The first gap of the optical superlattice −4 cos 2x − 4 cos 4x + 3 cos 8x

An atom on the infinite line has H = −d²/dx² + V with V = −4 cos 2x − 4 cos 4x + 3 cos 8x, of period π, in recoil units. Bound the gap between bands 1 and 2.

Bounds are rounded outwards (lower ones down, upper ones up). Percentages, and bounds on the gap for this V, come from the printed numbers.

V is even, so by Floquet theory gap n lies between the levels aₙ and bₙ that grow out of cos nx and sin nx. Here they are a₁ and b₁, of antiperiod π. Subdividing the period proves V ≥ v = −7, against −11 from the amplitudes alone.

a₁ is the lowest level among cos x, cos 3x, cos 5x, …, where
V cos x = −2 cos x − 4 cos 3x − 2 cos 5x + 1.5 cos 7x + 1.5 cos 9x
V cos 3x = −4 cos x − 0.5 cos 5x − 2 cos 7x + 1.5 cos 11x
V cos 5x = −2 cos x − 0.5 cos 3x − 2 cos 7x − 2 cos 9x + 1.5 cos 13x
Twice the mean of f(H − E)g, for f and g up to cos 5x, is the matrix

  [−1 − E, −4, −2]
  [−4, 9 − E, −0.5]
  [−2, −0.5, 25 − E]

At E = −2.55 its pivots in Gaussian elimination (exact in sign) are 1.55, 1.23 and −1.14. As one is negative, min–max gives a₁ < −2.55. On the omitted waves H − E ≥ q² + v − E, where q ≥ 7 is the wave number. So the Schur complement is at least the matrix minus Σ uuᵀ/(q² + v − E), with u each wave's column of couplings. For the lower bound take E = −2.59:

omitted | u | denominator
cos 7x | (1.5, −2, −2) | 49 − 7 + 2.59 = 44.59
cos 9x | (1.5, 0, −2) | 81 − 7 + 2.59 = 76.59
cos 11x | (0, 1.5, 0) | 121 − 7 + 2.59 = 116.59
cos 13x | (0, 0, 1.5) | 169 − 7 + 2.59 = 164.59

The entries that change are
(1, 1): 1.59 − 2.25/44.59 − 2.25/76.59 ≈ 1.51016
(1, 2): −4 + 3/44.59 ≈ −3.93272
(1, 3): −2 + 3/44.59 + 3/76.59 ≈ −1.89355
(2, 2): 11.59 − 4/44.59 − 2.25/116.59 ≈ 11.48100
(2, 3): −0.5 − 4/44.59 ≈ −0.58971
(3, 3): 27.59 − 4/44.59 − 4/76.59 − 2.25/164.59 ≈ 27.43440

The pivots become 1.51, 1.24 and 0.470. As none is negative, a₁ ≥ −2.59.

b₁ is the lowest level among sin x, sin 3x, sin 5x, …, where
V sin x = 2 sin x − 2 sin 5x − 1.5 sin 7x + 1.5 sin 9x
V sin 3x = −3.5 sin 5x − 2 sin 7x + 1.5 sin 11x
V sin 5x = −2 sin x − 3.5 sin 3x − 2 sin 7x − 2 sin 9x + 1.5 sin 13x
Up to sin 5x the matrix is

  [3 − E, 0, −2]
  [0, 9 − E, −3.5]
  [−2, −3.5, 25 − E]

At E = 2.81 its pivots are 0.190, 6.19 and −0.842. As one is negative, b₁ < 2.81. For the lower bound take E = 2.69:

omitted | u | denominator
sin 7x | (−1.5, −2, −2) | 49 − 7 − 2.69 = 39.31
sin 9x | (1.5, 0, −2) | 81 − 7 − 2.69 = 71.31
sin 11x | (0, 1.5, 0) | 121 − 7 − 2.69 = 111.31
sin 13x | (0, 0, 1.5) | 169 − 7 − 2.69 = 159.31

The entries that change are
(1, 1): 0.31 − 2.25/39.31 − 2.25/71.31 ≈ 0.2212
(1, 2): 0 − 3/39.31 ≈ −0.0763
(1, 3): −2 − 3/39.31 + 3/71.31 ≈ −2.0342
(2, 2): 6.31 − 4/39.31 − 2.25/111.31 ≈ 6.1880
(2, 3): −3.5 − 4/39.31 ≈ −3.6018
(3, 3): 22.31 − 4/39.31 − 4/71.31 − 2.25/159.31 ≈ 22.1380

The pivots become 0.221, 6.16 and 0.425. As none is negative, b₁ ≥ 2.69.

So 5.24 ≤ b₁ − a₁ ≤ 5.4. With other numbers of waves in each sector:

waves | a₁ | b₁ | uncertainty/gap | time
1 | [−4.0, −0.9] | [1.9, 3.1] | 81% | 2 ms
2 | [−2.65, −2.40] | [2.60, 3.01] | 12% | 2 ms
3 | [−2.588, −2.556] | [2.69, 2.81] | 2.9% | 2 ms
4 | [−2.588, −2.563] | [2.710, 2.731] | 0.87% | 2 ms
5 | [−2.5860, −2.5832] | [2.71205, 2.71232] | 0.058% | 2 ms
6 | [−2.58578, −2.58563] | [2.71205, 2.71229] | 0.0074% | 2 ms
7 | [−2.5857660, −2.5857638] | [2.712062, 2.712083] | 0.00044% | 2 ms

The gap therefore lies in [5.2978258, 5.2978490].

A band's Wannier function is centred on x = 0 if its two edges have the same parity, and on π/2 otherwise (Kohn, Zak). Certified with up to 24 waves, and rounded outwards:

band | bottom | top | centre
1 | a₀ ≥ −2.642 | a₁ ≤ −2.585 | 0
2 | b₁ ≥ 2.712 | a₂ ≤ 3.955 | π/2
3 | b₂ ≥ 5.046 | b₃ ≤ 8.156 | 0

Changing one amplitude:

amplitude of cos 8x | a₁ − b₁
−3 | [−5.64, −5.63]
0 | [−5.47, −5.46]
1.5 | [−5.39, −5.38]
3 | [−5.30, −5.29]
6 | [−5.13, −5.12]
9 | [−4.96, −4.95]